A two-dimensional donor in a disc with a magnetic field and a Neumann wall: Temple and Lehmann bounds

In effective atomic units, H = ½(−i∇ + A)² − 1/r acts in the 2D continuum region r < 2, with ∂ψ/∂r = 0 at r = 2. The vector potential A_φ = r describes a uniform field B = 2. States go as e^(imφ). Enclose E, the lowest level with m = 0. Levels are counted within that sector.

Bounds, including intermediate ones, are rounded outwards (lower ones down, upper ones up). Gaps and percentages come from the printed numbers.

If E < ρ ≤ E₂, the second level, then (H − E)(H − ρ) ≥ 0. That gives Temple's E ≥ ⟨H⟩ − variance/(ρ − ⟨H⟩) whenever ⟨H⟩ < ρ. Here ½(m/r + A_φ)² = ½r². A polynomial with one node whose local energy Hψ/ψ is proved to exceed 1.04 shows that E₂ does too. Rounding down, take ρ = 1.

Put r = 2x and write the radial function as f(x). On 0 < x < 1,
  Hf = [−x f″ − f′ − (4 − 16x³)f]/(8x).
The measure is x dx, and f needs f′(1) = 0. In two dimensions ⟨H²⟩ diverges without the cusp f′(0) = −4f(0), so that is imposed too. The first three basis functions are
  f₁ = 1 − 4x + 2x²,  Hf₁ = 1 − x + 2x² − 8x³ + 4x⁴
  f₂ = 3x² − 2x³,  Hf₂ = −3/2 + (3/4)x + x² + 6x⁴ − 4x⁵
  f₃ = 4x³ − 3x⁴,  Hf₃ = −(9/2)x + 4x² + (3/2)x³ + 8x⁵ − 6x⁶
i, j | ⟨fᵢ, fⱼ⟩ | ⟨fᵢ, Hfⱼ⟩ | ⟨Hfᵢ, Hfⱼ⟩
1, 1 | 3/10 | 23/70 | 661/1260
1, 2 | −121/420 | −11/36 | −31811/55440
2, 2 | 2/7 | 229/840 | 21007/31680
1, 3 | −109/420 | −379/1260 | −17443/27720
2, 3 | 43/168 | 373/1320 | 1055867/1441440
3, 3 | 7/30 | 463/1540 | 1253471/1441440

Alone, f₁ has ⟨H⟩ = 23/21 ≈ 1.10, which isn't below 1, so it gives no lower bound.
The 2×2 secular equation 4311ε² + 627ε − 6016 = 0 has roots −1.2562 and 1.1109 (rounded up), so E ≤ −1.2562. Lehmann's vector, which maximizes the Temple bound, is near
  f = 6f₁ + 5f₂ = 6 − 24x + 27x² − 10x³,
  Hf = −3/2 − (9/4)x + 17x² − 48x³ + 54x⁴ − 20x⁵,
with ⟨H⟩ = 87/184 ≈ 0.473 and variance 1.353. Subtracting 1.353/0.527 ≈ 2.57 gives E ≥ −2.10.
The 3×3 secular equation 558657ε³ − 2317524ε² − 3254173ε + 5297436 = 0 has roots −1.8362, 1.0456 and 4.9391 (rounded up), so E ≤ −1.8362. Lehmann's vector is near
  f = 22f₁ + 30f₂ − 9f₃ = 22 − 88x + 134x² − 96x³ + 27x⁴,
  Hf = −23 + 41x + 38x² − (379/2)x³ + 268x⁴ − 192x⁵ + 54x⁶,
with ⟨H⟩ = −37291/25476 ≈ −1.4638 and variance 1.006. Subtracting 1.006/2.464 ≈ 0.4083 gives E ≥ −1.873.

More polynomials close the gap, which is given relative to Δ = E₂ − E ≈ 2.89:
functions | Ritz upper | Temple with Ritz's vector | Lehmann lower | gap/Δ | seconds
1 | 1.10 | no bound | no bound | – | 0.002
2 | −1.25 | −2.84 | −2.10 | 0.29 | 0.003
3 | −1.836 | −1.877 | −1.869 | 0.011 | 0.004
4 | −1.8443 | −1.8467 | −1.8466 | 8.0e-4 | 0.006
6 | −1.8446452 | −1.8446513 | −1.8446506 | 1.9e-6 | 0.008
8 | −1.8446455189 | −1.8446455255 | −1.8446455242 | 1.8e-9 | 0.01

At ρ = 1, raising the lower bound from −1.869 to −1.8446455242 closes 74% of the 3-function gap.

The sector's lowest level of H + g/r is concave in g, with slope ⟨1/r⟩. Local-energy bounds put it above −1.441 at g = 0.1, above −2.286 at g = −0.1 and below −1.844 at g = 0. The two chords give 4.03 ≤ ⟨1/r⟩ ≤ 4.42.